Lowest energy at 10 flux quanta per cell in a square lattice with plane group p4mm

A spinless charge in the infinite plane has H = (−i∇ − A)² + V, with

V = 0.1 C₁ − 0.05 C₂
C₁ = cos x + cos y
C₂ = cos 2x cos 2y

Lengths are in units of a/2π and energies of (2πħ/a)²/2m, for a square of side a. Reciprocal vectors G = (h, j) have integer entries, and |G|² = h² + j². The field B = curl A is uniform, and B times the cell's area is 2π × 10. Bound the bottom E₀ of the spectrum.

Bounds are rounded outwards (lower ones down, upper ones up) unless marked ≈, and the factors exp(−X/2) and √(1 − exp(−X)) below are rounded up. Percentages come from the printed numbers.

The cell's area is 4π², so B ≈ 1.5915494, and without V the Landau levels are (2n + 1)B. Term by term, V ≥ v = −(0.1×2 + 0.05×1) = −0.25. Hence E₀ ≥ B + v ≥ 1.341. By the diamagnetic inequality, E₀ is also at least its value with no field, which plane waves put above −0.011. To mix the two, let K = (−i∇ − A)² ≥ B and write H = 0.9K + (0.1K + V). The bracket is at least the bottom of −0.1∇² + V, which plane waves put above −0.079. So E₀ ≥ 0.9B − 0.079 ≥ 1.353, better than either.

Let P project on the lowest Landau level. It turns a wave exp(iG·r) into exp(−X/2) times a unitary, with X = |G|²/2B. These are the waves of V and V²:

wave | G² | sum of coefficients' sizes ≤ | X | exp(−X/2) ≤
C₁ | 1 | 2 | 0.314 | 0.855
C₂ | 8 | 1 | 2.513 | 0.285
C₃ = cos x cos y | 2 | 1 | 0.628 | 0.731
C₄ = cos 2x + cos 2y | 4 | 2 | 1.257 | 0.534
C₅ = cos 2x cos y + cos x cos 2y | 5 | 2 | 1.571 | 0.456
C₆ = cos 3x cos 2y + cos 2x cos 3y | 13 | 2 | 4.084 | 0.130
C₇ = cos 4x + cos 4y | 16 | 2 | 5.0265 | 0.082
C₈ = cos 4x cos 4y | 32 | 1 | 10.1 | 0.007

So ‖PVP‖ ≤ 0.2×0.855 + 0.05×0.285 = 0.18525. Each wave leaks out of the level with amplitude √(1 − exp(−X)), so the squared coupling to higher levels is at most (0.2×0.52 + 0.05×0.959)² ≤ 0.0231. It's also at most ‖PV²P‖, and
V² = 0.010625 + 0.02 C₃ + 0.005 C₄ − 0.005 C₅ − 0.005 C₆ + 0.000625 C₇ + 0.000625 C₈
makes that at most 0.010625 + 0.02×0.731 + 0.01×0.534 + 0.01×0.456 + 0.01×0.13 + 0.00125×0.082 + 0.000625×0.007 ≤ 0.0366. The two blocks of H are at least B − 0.18525 ≥ 1.4062 and 3B + v ≥ 4.5246. The 2×2 matrix with that diagonal and squared coupling 0.0231 gives E₀ ≥ 1.398, the best so far. From above, the level's Gaussian state damps each wave by exp(−X). Centred at (1, 1)π, where C₁ ≈ −2.00 and C₂ ≈ 1.00, it gives E₀ ≤ 1.442.

The unitaries for (1, 0) and (0, 1) commute up to exp(±2πi × 1/10), so they reduce to 10×10 clock and shift matrices, times phases exp(iθ₁) and exp(iθ₂). Now let P keep N levels. At each θ, Ritz's method gives an upper bound. Any E < (2N + 1)B + v is a lower one if no eigenvalue falls below it on subtracting [PV²P − (PVP)²]/[(2N + 1)B + v − E] (Schur). The best state's energy is stationary in θ, so a grid of half-spacing δ misses it by at most ½Σ|V(G)|(|h| + |j|)²δ² ≈ 0.500δ², an allowance that the lower bounds include.

N | (2N + 1)B + v | E₀ ≥ | E₀ ≤ | width/(B − E₀) | allowance for θ | time
1 | 4.52 | 1.4401 | 1.4414 | 0.86% | 1.7×10⁻⁵ | 2.2 s
2 | 7.71 | 1.44027 | 1.44041 | 0.093% | 1.7×10⁻⁵ | 2.8 s
4 | 14.07 | 1.440290 | 1.440318 | 0.019% | 1.7×10⁻⁵ | 5.1 s
8 | 26.81 | 1.440291 | 1.440309 | 0.012% | 1.7×10⁻⁵ | 16 s

So 1.440291 ≤ E₀ ≤ 1.440309, and the lattice lowers the energy by between 0.151240 and 0.151259. The lowest level's upper bound alone finds 99% of the proved 0.151240. At other fields:

flux quanta | B | E₀ | B − E₀
0 | 0 | [−0.011, −0.010] | [0.010, 0.011]
5 | 0.7958 | [0.683, 0.685] | [0.110, 0.113]
10 | 1.5915494 | [1.440291, 1.440309] | [0.151240, 0.151259]
20 | 3.1831 | [2.997, 2.998] | [0.185, 0.187]